Rabi model with a Kerr term: bounds on ⟨a†a⟩

A doublet (σz = ±1, σ₊ = σ₋† = |↑⟩⟨↓|) couples to an untruncated oscillator a. In units of a's quantum,
H = a†a + 2.5σz + 0.02a†²a² + 0.6(a + a†)(σ₊ + σ₋).
Enclose ⟨a†a⟩ in the lowest of the states that H connects to |0,↓⟩ (no quanta).

Bounds are rounded outwards (lower ones down, upper ones up), and pivots are rounded down. Widths come from the printed numbers.

aσ₊ annihilates |0,↓⟩, and a†σ₊ and a†σ₋ alternately generate |0,↓⟩, |1,↑⟩, |2,↓⟩, |3,↑⟩, |4,↓⟩, …. In this chain d(n) = ⟨n|H|n⟩ and β(n) = ⟨n−1|H|n⟩², counting sites from 0.
|2j,↓⟩: d(2j) = 2j − 2.5 + 0.02(2j)(2j−1) = 0.08j² + 1.96j − 2.5, β(2j) = 0.36(2j).
|2j+1,↑⟩: d(2j+1) = (2j+1) + 2.5 + 0.02(2j+1)(2j) = 0.08j² + 2.04j + 3.5, β(2j+1) = 0.36(2j+1).
Thus d = −2.5, 3.5, −0.46, 5.62, 1.74, 7.9, 4.1, 10.34, … and β = 0, 0.36, 0.72, 1.08, 1.44, 1.8, 2.16, 2.52, ….

The lowest state is a trial state for H + εa†a, whose lowest level therefore obeys E(ε) ≤ E(0) + ε⟨a†a⟩. So E(0) is needed from above, and E(±ε) from below. The state ψ = (200, −21, 9, −1) has Σψ² = 40523 and Σdψ² = −100000 + 1543.5 − 37.26 + 5.62 = −98488.14, and the links subtract 2(4200√0.36 + 189√0.72 + 9√1.08) ≥ 5379.4, so ⟨H⟩ ≤ (−98488.14 − 5379.4)/40523 ≤ −2.5631. Its own value of a†a, (441 + 162 + 3)/40523 ≈ 0.0150, is no bound.

For ε = 0.05, d(2j) = 0.08j² + 2.06j − 2.5 and d(2j+1) = 0.08j² + 2.14j + 3.55. For any weight q > 0, a link can lower the energy by at most qψ(n)² + (β/q)ψ(n−1)², by a completed square. So H ≥ diag R, with R(n) = d(n) − q(n) − β(n+1)/q(n+1) and q(0) = 0. The weights q(2j) = 0.9(2j) and q(2j+1) = 1.5(2j+1) give
R(2j) = 0.08j² + 2.06j − 2.5 − 0.9(2j) − 0.24 = 0.08j² + 0.26j − 2.74,
R(2j+1) = 0.08j² + 2.14j + 3.55 − 1.5(2j+1) − 0.4 = 0.08j² − 0.86j + 1.65.
Beyond site 3, R(n) ≥ R(4) = −1.9 ≥ x = −2.5626, so there the pivots of H − x, eliminated inwards by p(n) = d(n) − x − β(n+1)/p(n+1), are at least q(n). From q(4) = 3.6, rounding down:
p(3): 8.3326 − 1.44/3.6 → 7.9326
p(2): 2.2026 − 1.08/7.9326 → 2.0664
p(1): 6.1126 − 0.72/2.0664 → 5.7641
p(0): 0.0626 − 0.36/5.7641 → 0.0001
All are positive, so E(0.05) ≥ −2.5626.

For ε = −0.05, d(2j) = 0.08j² + 1.86j − 2.5 and d(2j+1) = 0.08j² + 1.94j + 3.45. The same q gives R(2j) = 0.08j² + 0.06j − 2.74 and R(2j+1) = 0.08j² − 1.06j + 1.55. Beyond site 3, R(n) ≥ R(4) = −2.3 ≥ x = −2.5641, and from q(4) = 3.6:
p(3): 8.0341 − 1.44/3.6 → 7.6341
p(2): 2.0041 − 1.08/7.6341 → 1.8626
p(1): 6.0141 − 0.72/1.8626 → 5.6275
p(0): 0.0641 − 0.36/5.6275 → 0.0001
So E(−0.05) ≥ −2.5641.

Hence ⟨a†a⟩ ≥ (−2.5626 + 2.5631)/0.05 = 0.01 and ⟨a†a⟩ ≤ (−2.5631 + 2.5641)/0.05 = 0.02. With more digits in the energies, and ⟨a†a⟩ ≈ 0.0151 as the scale:
last site kept | ε | lower | upper | width/⟨a†a⟩
1 | ±0.1 | −0.04 | 1.41 | 96
1 | ±0.01 | −0.41 | 0.43 | 56
1 | ±0.001 | −4.15 | 4.17 | 551
3 | ±0.1 | 0.01 | 1.37 | 90
3 | ±0.01 | 0.0136 | 0.0167 | 0.21
3 | ±0.001 | 0.001 | 0.029 | 1.9
6 | ±0.1 | 0.01 | 1.37 | 90
6 | ±0.01 | 0.01507 | 0.01524 | 0.011
6 | ±0.001 | 0.015141 | 0.015159 | 0.0012

The curvature −E″(0) ≈ 0.016 adds about 0.016|ε| to the width at small ε, while errors in the energies are divided by |ε|. From the row with last site 6 and ε = ±0.001, 0.015141 ≤ ⟨a†a⟩ ≤ 0.015159.